11 repelling beads joined by 16 springs

Classical beads a to k move in three dimensions. Each of the springs ab, ah, ai, bc, bi, bk, cd, de, dj, ef, ej, fg, fj, fk, gh, hi has the energy r²/2, and each of the 55 pairs of beads adds 1/r², r being their distance. Springs can cross. Enclose the lowest energy E₀.

Bounds are rounded outwards (lower ones down, upper ones up), the best c down, and energies in other dimensions up. Unless stated otherwise, gaps come from the printed bounds.

For any w > 0, 1/r² ≥ m(w) − wr²/2 with m = √(2w), and equality at w = 2/r⁴. Giving each pair a weight w leaves Σ m(w) plus a quadratic form in the positions, with the matrix Ω = L − L(w), where L is the springs' graph Laplacian and L(w) that of the weights. So Ω ⪰ 0 proves E₀ ≥ Σ m(w).

Equal weights. The degrees are 3, 4, 2, 3, 3, 4, 2, 3, 3, 3, 2, and det(λ − L) = λ(λ − 2)(λ − 4)²(λ³ − 11λ² + 36λ − 33)(λ⁴ − 11λ³ + 38λ² − 43λ + 14). Its lowest nonzero root, 0.5603, must cover the eigenvalue 11w of L(w), so w = 0.05093 (rounded down) and E₀ ≥ 17.55.

Paths. There are 16, 19, 14, 6 pairs at graph distances D = 1, 2, 3, 4. Try w = c/D⁴. By Cauchy–Schwarz a pair's r² is at most D times the sum of r² along a shortest path, so it loads each spring there by c/D³, shared equally among such paths. The loads, divided by c, are
bc fg: 1 + 4/8 + (14/3)/27 + (73/30)/64 = 1.7109
bk fk: 1 + 4/8 + (11/3)/27 + (23/15)/64 = 1.6598
cd gh: 1 + 3/8 + 4/27 + (67/30)/64 = 1.558
ab bi ef fj: 1 + (5/2)/8 + (8/3)/27 + (107/60)/64 = 1.4391
ah de dj hi: 1 + (3/2)/8 + (5/3)/27 + (67/60)/64 = 1.2667
ai ej: 1
Loads up to 1 keep Ω ⪰ 0, so c ≈ 0.5845. The unrounded c gives m ≈ 1.0812, 0.2703, 0.1201, 0.0676 and E₀ ≥ 24.52. Testing Ω directly allows c = 0.694, for 26.72.

Free weights. E is convex in the Gram matrix of the beads, so its minimum in 10 dimensions is easy to find, and its unrounded distances give the best w, here rounded down.
pairs | D | r | w | m | r in 3D
ab bi ef fj | 1 | 1.361 | 0.583 | 1.07981 | 1.36–1.37
ah de dj hi | 1 | 1.304 | 0.691 | 1.17558 | 1.30–1.31
ai ej | 1 | 1.125 | 1.24 | 1.57480 | 1.12
bc fg | 1 | 1.478 | 0.418 | 0.91433 | 1.48
bk fk | 1 | 1.428 | 0.481 | 0.98082 | 1.42
cd gh | 1 | 1.418 | 0.494 | 0.99398 | 1.42
ac ci eg gj | 2 | 2.655 | 0.0402 | 0.28355 | 2.50–2.84
ag ce cj gi | 2 | 2.389 | 0.0613 | 0.35014 | 2.38–2.41
ak ek ik jk | 2 | 2.282 | 0.0737 | 0.38393 | 2.10–2.45
bd fh | 2 | 2.535 | 0.0484 | 0.31113 | 2.55
bf | 2 | 2.359 | 0.0645 | 0.35917 | 2.37
bh df | 2 | 1.988 | 0.128 | 0.50596 | 1.99
ck gk | 2 | 2.024 | 0.119 | 0.48785 | 1.99
ad di eh hj | 3 | 3.601 | 0.0118 | 0.15362 | 3.45–3.80
af be bj fi | 3 | 2.978 | 0.0254 | 0.22539 | 2.98–3.02
bg cf | 3 | 2.464 | 0.0542 | 0.32924 | 2.46
ch dg | 3 | 3.165 | 0.0199 | 0.19950 | 3.19
dk hk | 3 | 2.321 | 0.0688 | 0.37094 | 2.30
ae aj ei ij | 4 | 3.833 | 0.00926 | 0.13609 | 3.56–4.02
cg | 4 | 3.187 | 0.0193 | 0.19647 | 3.20
dh | 4 | 3.717 | 0.0104 | 0.14422 | 3.75
Ω has the diagonal 0.255, 1.589, 0.673, 0.825, 0.255, 1.589, 0.673, 0.825, 0.255, 0.255, 0.368, and exact elimination finds only the positive pivots 0.255, 0.907, 0.373, 0.228, 0.04, 0.246, 0.04, 0.007, 0.001, 0.001. So E₀ ≥ 29.189. Weights of 14 digits (<0.01 s) give 29.213, and with the best of 150 descents in 3D,
29.213 ≤ E₀ ≤ 29.249.

Relative to the upper bound, the gap is 40% with equal weights, 16% with paths, 8.6% with the best c and 0.12% with free weights. The relaxed optimum spans 5 dimensions (numerically), with Σx² = 20.9, 7.94, 1.59, 0.633, 0.633 along its principal axes. The trial has Σx² = 21.3, 8.04, 2.60. Of the gap, from unrounded values, 1.8% is the quadratic form Ω, and the tangents lose 98.2%, led by the rows of ak (51.5%), ac (26.9%) and ad (8.2%). The best energies found in 1D (46.234) and in 2D (30.552) obey the same bound.